Anticommuting sets for an Ising–XXZ model on a graph of seven sites and twelve bonds

Each site has a spin ½ with Pauli matrices X, Y, Z, and a string is a product of these. Enclose the lowest eigenvalue E₀ of
  (a) H = Z₁Z₂ + Z₁Z₃ + Z₂Z₄ + Z₂Z₅ + Z₃Z₄ + Z₃Z₅ + Z₃Z₆ + Z₄Z₅ + Z₄Z₆ + Z₅Z₆ + Z₅Z₇ + Z₆Z₇ + 2X₃X₆ + 2Y₃Y₆ + 2X₅X₇ + 2Y₅Y₇
  (b) H = −Z₁Z₂ + 2Z₁Z₃ + 3Z₂Z₄ + 3Z₂Z₅ + 3Z₃Z₄ + 2Z₃Z₅ − Z₃Z₆ − Z₄Z₅ + 3Z₄Z₆ + 2Z₅Z₆ − Z₅Z₇ − Z₆Z₇ + X₄X₅ + Y₄Y₅ + X₆X₇ + Y₆Y₇

Bounds are rounded outwards (lower ones down, upper ones up). Percentages come from the rounded numbers as printed.

(a) Giving each term its own lowest eigenvalue, E₀ ≥ −20. These terms anticommute:
  Z₁Z₃ with X₃X₆, Y₃Y₆
  Z₂Z₅ with X₅X₇, Y₅Y₇
  Z₃Z₄ with X₃X₆, Y₃Y₆
  Z₃Z₅ with X₃X₆, Y₃Y₆, X₅X₇, Y₅Y₇
  Z₄Z₅ with X₅X₇, Y₅Y₇
  Z₄Z₆ with X₃X₆, Y₃Y₆
  Z₅Z₆ with X₃X₆, Y₃Y₆, X₅X₇, Y₅Y₇
  Z₆Z₇ with X₃X₆, Y₃Y₆, X₅X₇, Y₅Y₇
A sum Σ aP of mutually anticommuting strings squares to Σ a², so it is at least −√(Σ a²). Splitting the terms into such groups,
  Z₄Z₅ + 2X₅X₇ ≥ −√(1 + 4) = −√5
  2X₃X₆ + Z₄Z₆ ≥ −√(4 + 1) = −√5
  Z₅Z₆ + 2Y₃Y₆ ≥ −√(1 + 4) = −√5
  Z₆Z₇ + 2Y₅Y₇ ≥ −√(1 + 4) = −√5
  Z₁Z₂ + Z₁Z₃ + Z₂Z₄ + Z₃Z₄ + Z₂Z₅ + Z₃Z₅ + Z₃Z₆ + Z₅Z₇ ≥ −8 (term by term)
and E₀ ≥ −8 − 4√5 ≥ −16.9443.

Putting a = ⟨P⟩ gives Σ⟨P⟩² ≤ 1 on any such set. These inequalities can be added with weights, even where the sets overlap. The weighted sets
  2 × {Z₁Z₂}
  2 × {Z₂Z₄}
  3 × {Z₁Z₃, X₃X₆}
  3 × {Z₃Z₄, X₃X₆}
  2 × {Z₃Z₆}
  3 × {Z₃Z₅, Y₃Y₆}
  3 × {Z₄Z₆, Y₃Y₆}
  3 × {Z₄Z₅, X₅X₇}
  3 × {Z₅Z₆, X₅X₇}
  2 × {Z₅Z₇}
  3 × {Z₂Z₅, Y₅Y₇}
  3 × {Z₆Z₇, Y₅Y₇}
add up to 2⟨Z₁Z₂⟩² + 3⟨Z₁Z₃⟩² + 2⟨Z₂Z₄⟩² + 3⟨Z₂Z₅⟩² + 3⟨Z₃Z₄⟩² + 3⟨Z₃Z₅⟩² + 2⟨Z₃Z₆⟩² + 3⟨Z₄Z₅⟩² + 3⟨Z₄Z₆⟩² + 3⟨Z₅Z₆⟩² + 2⟨Z₅Z₇⟩² + 3⟨Z₆Z₇⟩² + 6⟨X₃X₆⟩² + 6⟨Y₃Y₆⟩² + 6⟨X₅X₇⟩² + 6⟨Y₅Y₇⟩² ≤ 32. By Cauchy–Schwarz, with each squared coupling divided by its coefficient in that sum,
  ⟨H⟩² ≤ 32·(1/2 + 1/3 + 1/2 + 1/3 + 1/3 + 1/3 + 1/2 + 1/3 + 1/3 + 1/3 + 1/2 + 1/3 + 4/6 + 4/6 + 4/6 + 4/6) = 704/3,
so E₀ ≥ −8√33/3 ≥ −15.3189.

For an upper bound, take these blocks side by side (unnormalized, with Z = 1 on ↑):
  |↑↓⟩ on sites 1 and 2, with ⟨Z₁⟩ = 1, ⟨Z₂⟩ = ⟨Z₁Z₂⟩ = −1
  3|↑↑↓⟩ − 4|↓↑↑⟩ on sites 3, 4 and 6, with ⟨Z₃⟩ = ⟨Z₃Z₄⟩ = −7/25, ⟨Z₄⟩ = 1, ⟨Z₆⟩ = ⟨Z₄Z₆⟩ = 7/25, ⟨X₃X₆⟩ = ⟨Y₃Y₆⟩ = −24/25, ⟨Z₃Z₆⟩ = −1
  |↑↓⟩ − |↓↑⟩ on sites 5 and 7, with ⟨Z₅⟩ = ⟨Z₇⟩ = 0, ⟨X₅X₇⟩ = ⟨Y₅Y₇⟩ = ⟨Z₅Z₇⟩ = −1
A term's mean is the product of its parts' means in the blocks. This gives ⟨H⟩ = −1 − 7/25 − 1 − 7/25 − 1 + 7/25 − 1 + 2·(−24/25) + 2·(−24/25) + 2·(−1) + 2·(−1) = −12.12.

Hence −15.3189 ≤ E₀ ≤ −12.12, a gap of 26% of the trial energy's depth below the spectrum's mean (at 0). Numerically (uncertified) E₀ ≈ −12.1881, so the lower bound has 98% of the slack.

(b) Term by term, E₀ ≥ −27. These terms anticommute:
  Z₂Z₄ with X₄X₅, Y₄Y₅
  Z₂Z₅ with X₄X₅, Y₄Y₅
  Z₃Z₄ with X₄X₅, Y₄Y₅
  Z₃Z₅ with X₄X₅, Y₄Y₅
  Z₃Z₆ with X₆X₇, Y₆Y₇
  Z₄Z₆ with X₄X₅, Y₄Y₅, X₆X₇, Y₆Y₇
  Z₅Z₆ with X₄X₅, Y₄Y₅, X₆X₇, Y₆Y₇
  Z₅Z₇ with X₄X₅, Y₄Y₅, X₆X₇, Y₆Y₇
Grouping the terms,
  3Z₃Z₄ + X₄X₅ ≥ −√(9 + 1) = −√10
  3Z₂Z₅ + Y₄Y₅ ≥ −√(9 + 1) = −√10
  3Z₄Z₆ + X₆X₇ ≥ −√(9 + 1) = −√10
  2Z₅Z₆ + Y₆Y₇ ≥ −√(4 + 1) = −√5
  −Z₁Z₂ + 2Z₁Z₃ + 3Z₂Z₄ + 2Z₃Z₅ − Z₄Z₅ − Z₃Z₆ − Z₅Z₇ − Z₆Z₇ ≥ −12 (term by term)
and E₀ ≥ −12 − √5 − 3√10 ≥ −23.7230.

The weighted sets
  2 × {Z₁Z₂}
  4 × {Z₁Z₃}
  6 × {Z₃Z₄, X₄X₅}
  5 × {Z₂Z₅, X₄X₅}
  2 × {Z₄Z₅}
  6 × {Z₂Z₄, Y₄Y₅}
  1 × {Z₂Z₅, Y₄Y₅}
  4 × {Z₃Z₅, Y₄Y₅}
  1 × {Z₃Z₆, X₆X₇}
  6 × {Z₄Z₆, X₆X₇}
  2 × {Z₆Z₇}
  1 × {Z₃Z₆, Y₆Y₇}
  4 × {Z₅Z₆, Y₆Y₇}
  2 × {Z₅Z₇, Y₆Y₇}
add up to 2⟨Z₁Z₂⟩² + 4⟨Z₁Z₃⟩² + 6⟨Z₂Z₄⟩² + 6⟨Z₂Z₅⟩² + 6⟨Z₃Z₄⟩² + 4⟨Z₃Z₅⟩² + 2⟨Z₃Z₆⟩² + 2⟨Z₄Z₅⟩² + 6⟨Z₄Z₆⟩² + 4⟨Z₅Z₆⟩² + 2⟨Z₅Z₇⟩² + 2⟨Z₆Z₇⟩² + 11⟨X₄X₅⟩² + 11⟨Y₄Y₅⟩² + 7⟨X₆X₇⟩² + 7⟨Y₆Y₇⟩² ≤ 46. By Cauchy–Schwarz,
  ⟨H⟩² ≤ 46·(1/2 + 4/4 + 9/6 + 9/6 + 9/6 + 4/4 + 1/2 + 1/2 + 9/6 + 4/4 + 1/2 + 1/2 + 1/11 + 1/11 + 1/7 + 1/7) = 42389/77,
so E₀ ≥ −23.4629.

For an upper bound, take these blocks side by side:
  |↓↑⟩ on sites 1 and 3, with ⟨Z₁⟩ = ⟨Z₁Z₃⟩ = −1, ⟨Z₃⟩ = 1
  |↑↓↓⟩ on sites 2, 4 and 5, with ⟨Z₂⟩ = ⟨Z₄Z₅⟩ = 1, ⟨Z₄⟩ = ⟨Z₅⟩ = ⟨Z₂Z₄⟩ = ⟨Z₂Z₅⟩ = −1, ⟨X₄X₅⟩ = ⟨Y₄Y₅⟩ = 0
  6|↑↓⟩ − |↓↑⟩ on sites 6 and 7, with ⟨Z₆⟩ = 35/37, ⟨Z₇⟩ = −35/37, ⟨X₆X₇⟩ = ⟨Y₆Y₇⟩ = −12/37, ⟨Z₆Z₇⟩ = −1
This gives ⟨H⟩ = 1 + 2·(−1) + 3·(−1) + 3·(−1) + 3·(−1) + 2·(−1) − 35/37 − 1 + 3·(−1)·(35/37) + 2·(−1)·(35/37) − (−1)·(−35/37) + 1 − 12/37 − 12/37 = −713/37 ≤ −19.2702.

Hence −23.4629 ≤ E₀ ≤ −19.2702, a gap of 22% of the trial energy's depth below the spectrum's mean (at 0). Numerically E₀ ≈ −19.2801, so the lower bound has over 99% of the slack.